A donor off centre in a square quantum well in a magnetic field

An electron between hard walls at z = 0 and 0.5 has H = ½(p + A)² − 1/r, with r measured from z = 0.125 on the axis, and A = (−y, x), in effective atomic units. In the continuum, enclose E, the lowest level with L_z = 0, measured from 2π² + 1.

Bounds are rounded outwards (lower ones down, upper ones up), with the costs Δ rounded down, and θ and the lowest K up. Percentages come from the printed bounds, and the one after “at most” is rounded up.

With ρ the distance in the plane, 1/r ≤ 1/ρ, and dropping the diamagnetic term gives the two-dimensional level n = 1/2, E ≥ −2 − 1, the last term being B(L_z − 1)/2.

Subband n is sin(nπz/0.5). The next six subbands, 2, 3, 4, 5, 6 and 7, cost 3, 8, 15, 24, 35 and 48 times 2π² more than the lowest, or at least Δ = 59.2, 157, 296, 473, 690 and 947. Hydrogen's ground state and the diamagnetic inequality give ⟨1/r⟩ ≤ √(2⟨K⟩) for the whole kinetic energy K. The ratio of that bound to K's excess over the threshold falls as K grows. So in the higher subbands it is greatest at their lowest K, about 80, where it's √160/59.2 ≤ θ = 0.22. So 0.78Δ is left after the attraction. Let V(ρ) be the elements of 1/r from the lowest subband, with V₁ the diagonal one. Keeping that subband alone, the planar well of depth V₁ bounds E from above. Completing a square with each higher subband's remaining cost gives the deeper well W = V₁ + ΣV²/(0.78Δ), which bounds it from below. The table shows three of the V. Its W sums five, unrounded, and charges the rest of the variance to the sixth Δ.
ρ | 1/ρ | V₁ | V to 2 | V to 3 | V to 4 | variance of 1/r | W | 0.8/ρ + 0.31 + 0.5ρ²
0.02 | 50.0 | 12.8 | 9.1 | 3.4 | −1.3 | 130 | 14.7 | 40.3
0.03 | 33.3 | 11.2 | 7.0 | 2.1 | −1.1 | 68 | 12.3 | 27.0
0.05 | 20.0 | 9.16 | 4.6 | 0.89 | −0.83 | 25 | 9.63 | 16.3
0.08 | 12.5 | 7.34 | 2.8 | 0.19 | −0.50 | 8.4 | 7.52 | 10.3
0.1 | 10.0 | 6.51 | 2.1 | 0.0025 | −0.36 | 4.6 | 6.61 | 8.32
0.2 | 5.00 | 4.15 | 0.66 | −0.13 | −0.062 | 0.45 | 4.15 | 4.33
0.4 | 2.50 | 2.35 | 0.13 | −0.045 | 2.2e-4 | 0.020 | 2.35 | 2.39
0.6 | 1.67 | 1.62 | 0.046 | −0.017 | 0.0018 | 0.0024 | 1.62 | 1.82
0.9 | 1.11 | 1.10 | 0.015 | −0.0058 | 8.7e-4 | 2.5e-4 | 1.10 | 1.60
1 | 1.00 | 0.989 | 0.011 | −0.0043 | 6.8e-4 | 1.3e-4 | 0.989 | 1.61
The last column is proved to exceed W, so E ≥ −1 − 0.31 − 0.8²/(2·0.5²) ≥ −2.59. The mean squared separation along z is 0.25·(7/48 − 0.5/π²) ≈ 0.0238, so far out V₁ ≈ 1/ρ − 0.0119/ρ³.

Fine staircases put V₁'s level between −1.9360 and −1.9313, so E ≤ −1.9313. All the V² add up to the variance of 1/r in the lowest subband, so W's sum can stop after a few terms, with the remainder charged to the next Δ:
terms | next Δ | lower | gap/binding | seconds
0 | 59.2 | −1.9650 | 1.7% | 0.4
1 | 157 | −1.9585 | 1.4% | 0.5
2 | 296 | −1.9569 | 1.3% | 0.4
3 | 473 | −1.9563 | 1.3% | 0.4
5 | 947 | −1.9559 | 1.3% | 0.4
So one subband misses at most 1.3% of the binding energy, which is taken at the upper bound. The staircases' own error is 19% of the last gap.

The one-subband state has ⟨ρ⟩ ≈ 0.588 and ⟨V₁⟩ ≈ 2.34, and ⟨V²⟩/Δ is 0.84/59.2 ≈ 0.014 for 2, 0.069/157 ≈ 4.4e-4 for 3, 0.020/296 ≈ 6.8e-5 for 4, 0.090/473 ≈ 1.9e-4 for 5 and 0.080/690 ≈ 1.2e-4 for 6 (uncertified).

Moving the donor (at the centre only odd n couple):
its z | θ | lower | upper | gap/binding
0.25 | 0.13 | −2.1980 | −2.1835 | 0.66%
0.1875 | 0.22 | −2.1325 | −2.1093 | 1.1%
0.125 | 0.22 | −1.9559 | −1.9313 | 1.3%
0.0625 | 0.22 | −1.7466 | −1.7330 | 0.78%
0 | 0.22 | −1.57221 | −1.56551 | 0.43%
−0.125 | 0.22 | −1.32874 | −1.32525 | 0.26%